Bose–Hubbard model on the square lattice at filling 1/3

Each site of the infinite square lattice holds any number of bosons, n = b†b. A site has 4 neighbours.
H = −Σ_⟨ij⟩ K_ij + Σ u_i, with K_ij = b_i†b_j + h.c. and u = 10n(n − 1).
Bound e, the lowest energy per site at mean density ⟨n⟩ = 1/3.

Bounds and percentage ranges are rounded outwards (lower ends down, upper ends up). Gaps and other percentages come from the printed numbers.

Anderson's bound writes H as a sum of overlapping cluster Hamiltonians h, each at least its lowest level. A chemical potential handles the density: replacing u by v = u + 4n shifts e by 4/3. Each h conserves N = Σ n, so small N can be diagonalized (levels at or near the minimum are rounded down, to certified floors). For the tail of large N, h is bounded by a sum of one-site floors, since ±K_ij ≤ n_i + n_j.
A bond has h = −K₁₂ + ¼(v₁ + v₂). On |1, 1⟩, |2, 0⟩ (symmetrized) it is [2, −2; −2, 7]. For N = 0…2 the lowest levels are 0, −0.0001, 1.298. For whole n the floor is 2.5n² − 2.5n ≥ 0 on each end, so h ≥ 0 for all N. So e ≥ −4/3 + 2 × (−0.0001) ≥ −1.334.

For the star of bonds around a site, let h be 0.52u + 1.31n at the centre, plus the mean of 0.48u + 1.22n − 2K over its 4 neighbours. For N = 0…5 the lowest levels are 0, −0.3117, −0.3122, −0.105, 0.329, 1.384. For whole n the floor is 5.2n² − 5.89n ≥ 2n − 2.69 on the centre and 1.2n² − 1.395n ≥ 2n − 2.195 on each of 4 tips, so h ≥ 2N − 11.47, which is at least 0.53 from N = 6 on. The stars add up to H with u replaced by u + 2.53n, so e ≥ −253/300 − 0.3122 ≥ −1.156.

Trial states bound e from above. The best Gutzwiller product of one-site states that was found has probabilities P(0), P(1), … ≈ 0.671, 0.324, 0.005, <0.001, … with |⟨b⟩| = 0.52. From its unrounded amplitudes, on-site energy 0.0906 and hopping −1.0855 give e ≤ −0.994. Products of clusters of 2 sites, holding 1/4 of the bonds, give −1.005. Those of 4 sites, holding 1/2 of the bonds, give −1.017.

In the table, a cluster's bonds first have equal weights within a class, each with its share of its ends. Then each u, n and bond gets its own weight. The chemical potential is optimized for every entry. Sectors up to the listed N are certified one by one, on symmetric states, which hold the lowest level by Perron–Frobenius. A double star is a bond and every bond that touches it. 'With all neighbours' adds every adjacent site, and all bonds among them. Gaps from the reweighted bounds to −1.017 are relative to T = 1.10, the size of the hopping energy in the cluster product.
clusters | sites | N ≤ | states in the largest sector | e ≥ (equal) | e ≥ (reweighted) | gap | seconds
bonds | 2 | 24 | 13 | −1.334 | −1.334 | 29% | 0.08
4-rings | 4 | 5 | 10 | −1.192 | −1.192 | 16% | 0.02
stars | 5 | 6 | 27 | −1.156 | −1.156 | 13% | 0.05
two 4-rings on one bond | 6 | 7 | 208 | −1.173 | −1.162 | 13% | 0.2
double stars | 8 | 9 | 596 | −1.130 | −1.116 | 9.0% | 0.4
bonds with all neighbours | 8 | 9 | 3042 | −1.125 | −1.114 | 8.8% | 0.7

Once averaged over the lattice's symmetries, a state has the same ⟨n⟩, ⟨u⟩ and ⟨K⟩ throughout each class, and reweighting exploits that. The optimum of the equally weighted bonds with all neighbours has these uncertified averages:
part | averages | its best share of the class's u or K
α: 2 sites of degree 4 | ⟨n⟩ = 0.32, ⟨u⟩ = 0.059 | 0.59
β: 2 sites of degree 1 | ⟨n⟩ = 0.33, ⟨u⟩ = 0.046 | 0.10
γ: 4 sites of degree 2 | ⟨n⟩ = 0.34, ⟨u⟩ = 0.051 | 0.31
1 bond α–α | ⟨K⟩ = 0.54 | 0.24
2 bonds α–β | ⟨K⟩ = 0.60 | 0.22
4 bonds α–γ | ⟨K⟩ = 0.57 | 0.47
2 bonds γ–γ | ⟨K⟩ = 0.64 | 0.07
After reweighting, ⟨u⟩ = 0.060 on sites and ⟨K⟩ = 0.59 on bonds. Leaving the weights of n, of u or of the bonds unoptimized gives −1.120, −1.117 or −1.124. With all weights free, also making equivalent sites agree on every P(n) up to n = 4 adds nothing visible. At the reweighted optimum (−1.114) the 8-site cluster has N = 2 and 3 with weights 0.33 and 0.67, and P(n) ≈ 0.670, 0.327, 0.003, <0.001, … on a site of degree 4, against 0.671, 0.325, 0.004, <0.001, … in the cluster product. Thus −1.114 ≤ e ≤ −1.017, and the Gutzwiller bound is too high by 2.0% to 11% of T.

With the hopping scaled by s, using reweighted bonds with all neighbours:
s | e ≥ | Gutzwiller e ≤ | its largest |⟨b⟩|
1/4 | −0.265 | −0.229 | 0.49
1/2 | −0.540 | −0.472 | 0.50
3/4 | −0.823 | −0.728 | 0.51
5/4 | −1.410 | −1.270 | 0.53
3/2 | −1.711 | −1.554 | 0.54
2 | −2.324 | −2.139 | 0.55
As e is concave in s, the true hopping energy at s = 1 is at least (−2.324 + 1.017)/1 = −1.307 and at most (−1.017 + 0.265)/0.75 < −1.002.